The anatomy of a DQG certificate for H₂CNCl with its H1–C–N–Cl dihedral at 90°, (8e, 8o)

The model geometry is planar Cs, with these bond lengths in Å: C–N 1.27; N–Cl 1.74; C–H1 1.09; C–H2 1.09. Angles: Cl–N–C 114°, H1–C–N 125°, H2–C–N 116°. Dihedral: H1–C–N–Cl 0°. From there the two halves turn rigidly about C–N, until the dihedral H1–C–N–Cl is 90°. H is the Coulomb Hamiltonian of 8 electrons in the 8 natural orbitals of a singlet CASSCF/cc-pVDZ solution, with 12 inner orbitals kept full. This finite model is defined by its integrals in double precision, and its lower bounds say nothing about the continuum.

Orbitals (main atomic weights):
1: σ(C–N, C–H1); C 2s 39%, N 2p 37%
2: σ(C–N, C–H1); C 2p 43%, H1 1s 24%, N 2p 18%
3: σ(C–H2); C 2p 51%, H2 1s 33%
4: mixed; N 2p 55%, C 2p 34%
5: π*(C–N); C 2p 60%, N 2p 29%
6: σ*(C–N, C–H); C 2s 45%, H1 1s 26%
7: σ*(C–H2); C 2p 42%, H2 1s 35%
8: σ*(C–N, C–H1); C 2p 41%, H1 1s 22%, N 2p 13%

The determinant Φ with occupations |22220000⟩ lies at −552.7911 hartree. E is H's lowest singlet eigenvalue, in millihartree (mEh) from there, and −E will be called the correlation energy. Which spin and symmetry blocks of the D, Q and G conditions carry the lower bound, and which squares hold its slack?

Energy bounds are rounded outwards (lower ones down, upper ones up). The gaps and percentages that follow come from the printed numbers, except the channels' shares in Φ and Ψ, which are rounded to add up to 100%.

⟨H⟩ is linear in the one- and two-electron density matrices (the moments), so its minimum under conditions that every state obeys is a lower bound, here certified in interval arithmetic. The minimizing moments are called the optimum. With annihilators a, occupations n = a†a and their total N, ⟨B†B⟩ ≥ 0 for any linear combination B of monomials aa (D), a†a† (Q) or a†a (G). The moments are spin-invariant, and obey the sum rules ⟨X(N − 8)⟩ = ⟨XS_z⟩ = 0 for X = 1 or a†a. So the 8 electrons form 10 singlet and 18 triplet pairs, as do the 8 holes. The singlet operators are P(p,q) = (a_p↑a_q↓ + a_q↑a_p↓)/√2, P(p,p) = a_p↑a_p↓ and C(p,q) = (a†_p↑a_q↑ + a†_p↓a_q↓)/√2, and the triplets are represented by R(p,q) = a_p↑a_q↑ and M(p,q) = a†_p↑a_q↓. Each condition thus splits into a singlet and a triplet channel, which are matrices with a row for each operator.

Full CI (1,764 singlet functions) gives a state Ψ with the leading weights |22220000⟩ 0.907, |22202000⟩ 0.055, |12211100⟩ 0.0040, |21211001⟩ 0.0028, |22020020⟩ 0.0025, |11220101⟩ 0.0020 and occupations 1.983, 1.978, 1.977, 1.870, 0.130, 0.024, 0.021, 0.017. Ψ proves E ≤ −116.71 and is numerically exact, so a lower bound's gap to that is its own slack. DQG gives E ≥ −133.96 in 1.4 s, a gap of 17.25 mEh, or 15% of the correlation energy.

The multipliers found write H − L = Σ w B†B, with L the bound and w ≥ 0 in mEh, up to the sum rules and the spin average. So in Φ the squares add up to −L = 133.96 mEh. These are the largest, with the leading terms of each normalized B (all such details are uncertified).
block | terms of B that annihilate Φ | its other terms | w | ⟨B†B⟩ in Φ | product
G singlet | 0.38 C(2,8) + 0.33 C(1,6) − 0.32 C(4,5) + … | −0.18 C(3,3) − 0.15 C(5,4) + 0.15 C(4,4) + 0.08 C(1,1) + 0.06 C(8,2) + … | 1507 | 0.033 | 49.7
G singlet | 0.47 C(3,7) − 0.37 C(1,6) − 0.36 C(2,6) + … | −0.16 C(3,3) + 0.14 C(1,1) + 0.08 C(7,3) − 0.05 C(8,2) − 0.05 C(6,2) + … | 1116 | 0.019 | 21.2
G triplet | 0.53 M(1,6) + 0.48 M(2,8) − 0.41 M(3,7) + … | 0.09 M(5,4) + 0.06 M(7,3) − 0.05 M(8,2) − 0.04 M(6,1) + 0.03 M(8,3) + … | 640 | 0.019 | 12.2
Q singlet | 0.59 P†(1,1) + 0.53 P†(2,2) + 0.41 P†(3,3) + … | 0.13 P†(5,5) + 0.06 P†(7,7) + 0.06 P†(8,8) + 0.05 P†(6,6) + … | 325 | 0.026 | 8.45
That is 68% of the sum.

In Ψ they add up to the gap, and the bound would be exact if every B annihilated Ψ. These are the largest there.
block | terms of B that annihilate Φ | its other terms | w | ⟨B†B⟩ in Ψ | product
G singlet | 0.38 C(2,8) + 0.33 C(1,6) − 0.32 C(4,5) + … | −0.18 C(3,3) − 0.15 C(5,4) + 0.15 C(4,4) + 0.08 C(1,1) + 0.06 C(8,2) + … | 1507 | 0.00082 | 1.24
G singlet | 0.48 C(1,5) − 0.43 C(5,6) + 0.37 C(5,8) + … | −0.06 C(4,4) + 0.04 C(5,2) + 0.04 C(5,1) − 0.04 C(6,4) + 0.03 C(1,1) + … | 393 | 0.0029 | 1.14
G triplet | 0.39 M(1,2) + 0.33 M(6,8) − 0.33 M(6,7) + … | −0.02 M(6,2) − 0.01 M(5,4) − 0.01 M(8,2) + … | 503 | 0.0018 | 0.905
G singlet | 0.47 C(3,7) − 0.37 C(1,6) − 0.36 C(2,6) + … | −0.16 C(3,3) + 0.14 C(1,1) + 0.08 C(7,3) − 0.05 C(8,2) − 0.05 C(6,2) + … | 1116 | 0.00068 | 0.759
That is 23% of the sum.

Each channel's share of those two sums, over all its squares before rounding, and the bound without it:
channel | rows | in Φ | in Ψ | E ≥ without it | factor on the gap
D singlet | 36 | 6% | 6% | −137.7 | ×1.22
D triplet | 28 | < 1% | 5% | −134.58 | ×1.04
Q singlet | 36 | 12% | 10% | −138.8 | ×1.28
Q triplet | 28 | < 1% | 2% | −134.27 | ×1.02
G singlet | 64 | 66% | 58% | −477 | ×20.9
G triplet | 64 | 16% | 19% | −143.8 | ×1.57

Without the G singlet, the optimum violates G, for example on orbitals 1 [σ(C–N, C–H1)], 4 [mixed], 5 [π*(C–N)] and 6 [σ*(C–N, C–H)]. Take B₁ = a†₅↑a₄↑, B₂ = a†₄↓a₅↓ and B₃ = a†₁↑a₆↑.
rounded mean of | Ψ | optimum
B₁†B₁ = n₄↑(1−n₅↑) = n₄↑ − n₄↑n₅↑ | 0.932 | 0.911
B₂†B₂ = (1−n₄↓)n₅↓ = n₅↓ − n₄↓n₅↓ | 0.062 | 0.085
B₃†B₃ = (1−n₁↑)n₆↑ = n₆↑ − n₁↑n₆↑ | 0.004 | 0.059
B₁†B₂ = a†₄↑a₅↑a†₄↓a₅↓ = a†₄↑a†₄↓a₅↓a₅↑ | −0.229 | −0.271
B₁†B₃ = a†₄↑a₅↑a†₁↑a₆↑ = −a†₁↑a†₄↑a₆↑a₅↑ | 0.008 | 0.214
B₂†B₃ = a†₅↓a₄↓a†₁↑a₆↑ = −a†₁↑a†₅↓a₆↑a₄↓ | −0.003 | 0.005
For B = B₁ + 2B₂ − 2B₃, the last column gives ⟨B†B⟩ = 0.911 + 4×0.085 + 4×0.059 − 4×0.271 − 4×0.214 − 8×0.005 = −0.493, against 0.272 in Ψ.

Without the G triplet, the optimum violates G, for example on orbitals 1 [σ(C–N, C–H1)], 4 [mixed] and 8 [σ*(C–N, C–H1)]. Take B₁ = a†₄↑a₄↓, B₂ = a†₁↑a₁↓ and B₃ = a†₈↑a₈↓.
rounded mean of | Ψ | optimum
B₁†B₁ = (1−n₄↑)n₄↓ = n₄↓ − n₄↑n₄↓ | 0.0071 | 0.0074
B₂†B₂ = (1−n₁↑)n₁↓ = n₁↓ − n₁↑n₁↓ | 0.0061 | 0.0043
B₃†B₃ = (1−n₈↑)n₈↓ = n₈↓ − n₈↑n₈↓ | 0.0058 | 0.0035
B₁†B₂ = a†₄↓a₄↑a†₁↑a₁↓ = a†₁↑a†₄↓a₄↑a₁↓ | −0.0026 | −0.0060
B₁†B₃ = a†₄↓a₄↑a†₈↑a₈↓ = a†₄↓a†₈↑a₈↓a₄↑ | 0.0006 | 0.0022
B₂†B₃ = a†₁↓a₁↑a†₈↑a₈↓ = a†₁↓a†₈↑a₈↓a₁↑ | 0.0000 | 0.0014
For B = B₁ + B₂ − B₃, the last column gives ⟨B†B⟩ = 0.0074 + 0.0043 + 0.0035 − 2×0.0060 − 2×0.0022 − 2×0.0014 = −0.0040, against 0.0126 in Ψ.

Without the Q singlet, the optimum violates Q, for example on orbitals 3 [σ(C–H2)], 4 [mixed] and 5 [π*(C–N)]. Take B₁ = a†₅↑a†₅↓, B₂ = a†₄↑a†₄↓ and B₃ = a†₃↑a†₃↓.
rounded mean of | Ψ | optimum
B₁†B₁ = (1−n₅↑)(1−n₅↓) = 1 − n₅↑ − n₅↓ + n₅↑n₅↓ | 0.928 | 0.919
B₂†B₂ = (1−n₄↑)(1−n₄↓) = 1 − n₄↑ − n₄↓ + n₄↑n₄↓ | 0.058 | 0.065
B₃†B₃ = (1−n₃↑)(1−n₃↓) = 1 − n₃↑ − n₃↓ + n₃↑n₃↓ | 0.007 | 0.007
B₁†B₂ = a₅↓a₅↑a†₄↑a†₄↓ = a†₄↑a†₄↓a₅↓a₅↑ | −0.229 | −0.241
B₁†B₃ = a₅↓a₅↑a†₃↑a†₃↓ = a†₃↑a†₃↓a₅↓a₅↑ | −0.010 | −0.050
B₂†B₃ = a₄↓a₄↑a†₃↑a†₃↓ = a†₃↑a†₃↓a₄↓a₄↑ | 0.003 | −0.010
For B = B₁ + 3B₂ + 3B₃, the last column gives ⟨B†B⟩ = 0.919 + 9×0.065 + 9×0.007 − 6×0.241 − 6×0.050 − 18×0.010 = −0.359, against 0.133 in Ψ.

Without the D singlet, the optimum violates D, for example on orbitals 4 [mixed], 5 [π*(C–N)] and 8 [σ*(C–N, C–H1)]. Take B₁ = a₄↓a₄↑, B₂ = a₅↓a₅↑ and B₃ = a₈↓a₈↑.
rounded mean of | Ψ | optimum
B₁†B₁ = n₄↑n₄↓ | 0.928 | 0.922
B₂†B₂ = n₅↑n₅↓ | 0.058 | 0.068
B₃†B₃ = n₈↑n₈↓ | 0.003 | 0.002
B₁†B₂ = a†₄↑a†₄↓a₅↓a₅↑ | −0.229 | −0.241
B₁†B₃ = a†₄↑a†₄↓a₈↓a₈↑ | −0.007 | −0.028
B₂†B₃ = a†₅↑a†₅↓a₈↓a₈↑ | 0.002 | −0.007
For B = B₁ + 3B₂ + 3B₃, the last column gives ⟨B†B⟩ = 0.922 + 9×0.068 + 9×0.002 − 6×0.241 − 6×0.028 − 18×0.007 = −0.188, against 0.097 in Ψ.

Without the D triplet, the optimum violates D, for example on orbitals 2 [σ(C–N, C–H1)], 3 [σ(C–H2)], 7 [σ*(C–H2)] and 8 [σ*(C–N, C–H1)]. Take B₁ = a₈↑a₃↑, B₂ = a₇↑a₃↑ and B₃ = a₈↑a₂↑.
rounded mean of | Ψ | optimum
B₁†B₁ = n₃↑n₈↑ | 0.00658 | 0.00584
B₂†B₂ = n₃↑n₇↑ | 0.00427 | 0.00323
B₃†B₃ = n₂↑n₈↑ | 0.00358 | 0.00210
B₁†B₂ = n₃↑a†₈↑a₇↑ | −0.00258 | −0.00340
B₁†B₃ = n₈↑a†₃↑a₂↑ | 0.00206 | 0.00257
B₂†B₃ = a†₃↑a†₇↑a₈↑a₂↑ | −0.00054 | −0.00012
For B = B₁ + B₂ − B₃, the last column gives ⟨B†B⟩ = 0.00584 + 0.00323 + 0.00210 − 2×0.00340 − 2×0.00257 + 2×0.00012 = −0.00053, against 0.00623 in Ψ.